Building the Kantorovich potential of three electrons on 8 sites of a triangular lattice

A finite lattice model has three electrons, at most one per site. Along two unit vectors at 60°, the sites are A (2,0), B (0,1), C (1,1), D (2,1), E (3,1), F (2,2), G (0,3), H (1,3):

     A
  B C D E
       F
    G H

The Coulomb pair energy 36/r is rounded to w = 36, 21, 18, 14, 12 at squared distances r² = 1, 3, 4, 7, 9. The mean occupations are ρ = A 0.2, B 0.6, C 0.2, D 0.2, E 0.4, F 0.6, G 0.2, H 0.6. A plan is a mixture of configurations (lists of occupied sites) with these means, and V is the least mean repulsion of any plan. No quantum state with these occupations has less.

The pair energies are
   B  C  D  E  F  G  H
A 21 36 36 21 18 14 14
B    36 18 12 14 18 14
C       36 18 21 21 18
D          36 36 18 21
E             36 14 18
F                21 36
G                   36

Given any potential u on the sites, call a configuration's repulsion minus its sum of u its net energy. If c is the lowest of the 56 net energies, averaging gives V ≥ c + Σ u_i ρ_i. Start from the Fermi–Amaldi potential, 2/3 of Σ_{j≠i} w_ij ρ_j, rounded: u = A 38, B 27, C 47, D 52, E 38, F 42, G 41, H 37. The lowest is CEG, with c = 53 − 47 − 38 − 41 = −73, so V ≥ −73 + 114.4 = 41.4.

If every lowest configuration has at most k electrons in a set S, but ρ(S) > k, raising u on S by δ gains δ(ρ(S) − k), until a fuller configuration ties. Each step scans many sets for an S with a large gain. It lists the configurations that are lowest, then one that ties with them soonest and its present net energy.
1. S = BFH has ρ = 1.8 but gets none from CEG. AFG has 1 there, at 53 − 38 − 42 − 41 = −68, so δ = 5. Now u = (38, 32, 47, 52, 38, 47, 41, 42), c = −73, V ≥ 50.4.
2. S = BEF has ρ = 1.6 but gets 1 from AFG, BDH, CEG, CEH. BEH has 2 there, at 44 − 32 − 38 − 42 = −68, so δ = 5. Now u = (38, 37, 47, 52, 43, 52, 41, 42), c = −78, V ≥ 53.4.
3. S = FH has ρ = 1.2 but gets at most 1 from AFG, BDH, BEH, CEG, CEH. BFH has 2 there, at 64 − 37 − 52 − 42 = −67, so δ = 11. Now u = (38, 37, 47, 52, 43, 63, 41, 53), c = −89, V ≥ 55.6.
4. S = DEF has ρ = 1.2 but gets 1 from AFG, BDH, BEH, BFH, CEH. BDF has 2 there, at 68 − 37 − 52 − 63 = −84, so δ = 5. Now u = (38, 37, 47, 57, 48, 68, 41, 53), c = −94, V ≥ 56.6.

The lowest configurations can now be mixed into ρ, and such a plan attains the bound:
probability | configuration | repulsion | sum of u
0.2 | AFG | 18 + 14 + 21 = 53 | 147
0.2 | BDF | 18 + 14 + 36 = 68 | 162
0.2 | BEH | 12 + 14 + 18 = 44 | 138
0.2 | BFH | 14 + 14 + 36 = 64 | 158
0.2 | CEH | 18 + 18 + 18 = 54 | 148
Hence V = 0.2·53 + 0.2·68 + 0.2·44 + 0.2·64 + 0.2·54 = 56.6, which is 29.2 below the mean field, Σ_{i<j} w_ij ρ_i ρ_j = 85.8. Relative to that 29.2, the gap was 52% initially, 21% after step 1, 11% after step 2 and 3.4% after step 3.

Since c doesn't depend on ρ, the same u is a tangent bound for every other density:
charge moved | tangent bound | exact | an optimal plan
0.2 from C to A | 56.6 − 0.2·9 = 54.8 | 55.4 | 0.4 BEH + 0.2 AFG + 0.2 AFH + 0.2 BDF
0.2 from D to C | 56.6 − 0.2·10 = 54.6 | 55.6 | 0.4 CEH + 0.2 ABF + 0.2 BFG + 0.2 BFH
0.4 from B to A | 56.6 + 0.4·1 = 57 | 59.2 | 0.2 AEH + 0.2 AFG + 0.2 AFH + 0.2 BDF + 0.2 CEH
0.4 from H to A | 56.6 − 0.4·15 = 50.6 | 55.4 | 0.4 ABF + 0.2 AEG + 0.2 BDF + 0.2 CEH